Charge transfer with four strictly correlated electrons on 8 sites of a square lattice

A finite lattice model has four electrons, at most one per site. The sites are A (0,0), B (1,0), C (2,0), D (5,0), E (6,0), F (4,1), G (5,1), H (5,2):

  A B C     D E
          F G
            H

The Coulomb pair energy 36/r is rounded to w = 36, 25, 18, 16, 12, 11, 10, 9, 9, 8, 7, 7, 7, 6 at squared distances r² = 1, 2, 4, 5, 9, 10, 13, 16, 17, 20, 25, 26, 29, 36. For 0 ≤ x ≤ 0.9 the mean occupations are ρ = A 0.1 + x, B 0.2, C 0.3, D 1 − x, E 0.7, F 0.6, G 0.7, H 0.4. A plan is a mixture of configurations (lists of occupied sites) with these means, and V(x) is the least mean repulsion of any plan.

The pair energies are
   B  C  D  E  F  G  H
A 36 18  7  6  9  7  7
B    36  9  7 11  9  8
C       12  9 16 11 10
D          36 25 36 18
E             16 25 16
F                36 25
G                   36

Lower bounds. For a potential u on the sites, let c be the least of repulsion minus summed u over the 70 configurations. Averaging over a plan gives V(x) ≥ c + Σ u_i ρ_i(x), a line of slope u_A − u_D. Each u below is optimal at the stated x, and a configuration that attains c is in brackets.
1. At x = 0, u = (0, 6, 13, 76, 54, 58, 86, 48) has c = 120 − 220 = −100 (ADFG) and Σuρ = 233.1 − 76x, so V ≥ 133.1 − 76x.
2. At x = 0.9, u = (10, 14, 0, 17, 5, 23, 38, 18) has c = 90 − 67 = 23 (ABEG) and Σuρ = 71.9 − 7x, so V ≥ 94.9 − 7x.
3. Lines 1 and 2 cross at x ≈ 0.55, where u = (0, 5, 12, 48, 33, 35, 54, 31) has c = 91 − 114 = −23 (ACDG) and Σuρ = 146.9 − 48x, so V ≥ 123.9 − 48x.
4. Lines 1 and 3 cross at x ≈ 0.33, where u = (0, 5, 12, 65, 45, 47, 67, 39) has c = 117 − 177 = −60 (ADEG) and Σuρ = 191.8 − 65x, so V ≥ 131.8 − 65x.
5. Lines 2 and 3 cross at x ≈ 0.71, where u = (9, 14, 0, 20, 7, 23, 41, 20) has c = 90 − 71 = 19 (ABEG) and Σuρ = 79.1 − 11x, so V ≥ 98.1 − 11x.
6. Lines 1 and 4 cross at x ≈ 0.12, where u = (0, 5, 12, 66, 45, 48, 68, 39) has c = 117 − 179 = −62 (ADEG) and Σuρ = 194.1 − 66x, so V ≥ 132.1 − 66x.
7. Lines 3 and 4 cross at x ≈ 0.46, where u = (0, 5, 12, 58, 38, 40, 60, 32) has c = 91 − 130 = −39 (ACDG) and Σuρ = 168 − 58x, so V ≥ 129 − 58x.
8. Lines 3 and 5 cross at x ≈ 0.70, where u = (0, 5, 11, 47, 32, 34, 54, 31) has c = 91 − 112 = −21 (ACDG) and Σuρ = 144.3 − 47x, so V ≥ 123.3 − 47x.
9. Lines 3 and 7 cross at x = 0.51, where u = (0, 5, 12, 50, 34, 36, 56, 32) has c = 91 − 118 = −27 (ACDG) and Σuρ = 152 − 50x, so V ≥ 125 − 50x.

Upper bounds. At both ends, and wherever the highest line changes, a plan attains it:
x = 0: 0.3 DEFH + 0.2 CDEG + 0.1 ADFG + 0.1 BDEG + 0.1 BDFG + 0.1 CDGH + 0.1 DEFG costs 0.3·136 + 0.2·129 + 0.1·120 + 0.1·122 + 0.1·126 + 0.1·123 + 0.1·174 = 133.1.
Lines 1 and 6, x = 1/10 = 0.1: 0.3 DEFH + 0.2 ADFG + 0.2 CDEG + 0.1 BDEG + 0.1 BEFG + 0.1 CDGH costs 0.3·136 + 0.2·120 + 0.2·129 + 0.1·122 + 0.1·104 + 0.1·123 = 125.5.
Lines 6 and 4, x = 0.3: 0.3 AEFG + 0.2 CDEG + 0.1 ADFH + 0.1 BDEG + 0.1 BDFH + 0.1 CDGH + 0.1 DEFH costs 0.3·99 + 0.2·129 + 0.1·91 + 0.1·122 + 0.1·96 + 0.1·123 + 0.1·136 = 112.3.
Lines 4 and 7, x = 2.8/7 = 0.4: 0.4 AEFG + 0.1 ADFH + 0.1 BDEG + 0.1 BDFH + 0.1 CDEG + 0.1 CDEH + 0.1 CDGH costs 0.4·99 + 0.1·91 + 0.1·122 + 0.1·96 + 0.1·129 + 0.1·101 + 0.1·123 = 105.8.
Lines 7 and 9, x = 4/8 = 0.5: 0.5 AEFG + 0.1 ACDG + 0.1 BDEH + 0.1 BDFH + 0.1 CDEH + 0.1 CDGH costs 0.5·99 + 0.1·91 + 0.1·94 + 0.1·96 + 0.1·101 + 0.1·123 = 100.
Lines 9 and 3, x = 1.1/2 = 0.55: 0.45 AEFG + 0.15 ACDG + 0.1 BDEH + 0.1 BDFH + 0.1 CEGH + 0.05 ADFH + 0.05 CDEH costs 0.45·99 + 0.15·91 + 0.1·94 + 0.1·96 + 0.1·107 + 0.05·91 + 0.05·101 = 97.5.
Lines 3 and 8, x = 0.6: 0.4 AEFG + 0.1 ACDG + 0.1 ACEG + 0.1 ADFH + 0.1 BDEH + 0.1 BDFH + 0.1 CEGH costs 0.4·99 + 0.1·91 + 0.1·76 + 0.1·91 + 0.1·94 + 0.1·96 + 0.1·107 = 95.1.
Lines 8 and 5, x = 25.2/36 = 0.7: 0.3 ACEG + 0.3 AEFG + 0.2 ADFH + 0.1 BDFH + 0.1 BEGH costs 0.3·76 + 0.3·99 + 0.2·91 + 0.1·96 + 0.1·101 = 90.4.
Lines 5 and 2, x = 3.2/4 = 0.8: 0.3 AEFG + 0.2 ACEG + 0.2 ADFH + 0.1 ABEG + 0.1 ACGH + 0.1 BEFH costs 0.3·99 + 0.2·76 + 0.2·91 + 0.1·90 + 0.1·89 + 0.1·83 = 89.3.
x = 0.9: 0.2 ACEG + 0.2 AEFG + 0.2 AEFH + 0.1 ABEG + 0.1 ABFG + 0.1 ACGH + 0.1 ADFH costs 0.2·76 + 0.2·99 + 0.2·79 + 0.1·90 + 0.1·108 + 0.1·89 + 0.1·91 = 88.6.
Mixing neighbouring plans attains it in between, so V is exact throughout. Its greatest sag below its end-to-end chord is 8.41, and relative to that the largest gap was 75% with 2 lines, 28% with 3, 5.4% with 4 to 6, 1.2% with 7 and 0.95% with 8.

At a kink two potentials are optimal, so their difference stops a combination of counts n from fluctuating:
x | slope | in every optimal plan
0.1 | −76 → −66 | 10n(A) + 9n(BC) + n(EH) − 8n(G) = 2, and also n(AEGH) = 2
0.3 | −66 → −65 | n(DFG) = 2
0.4 | −65 → −58 | n(ABC) = 1
0.5 | −58 → −50 | 2n(D) + n(EFG) = 3
0.55 | −50 → −48 | n(ABC) − n(DG) = 0
0.6 | −48 → −47 | n(ABGH) = 2
0.7 | −47 → −11 | 10n(AB) − n(G) − 7n(E) − 8n(D) = 2, and also n(AB) = 1
0.8 | −11 → −7 | n(A) − 2n(EH) − 3n(DG) = −4, and also n(AEH) = 2
For any bias b between −47 and −11, V(x) − bx is least at x = 0.7.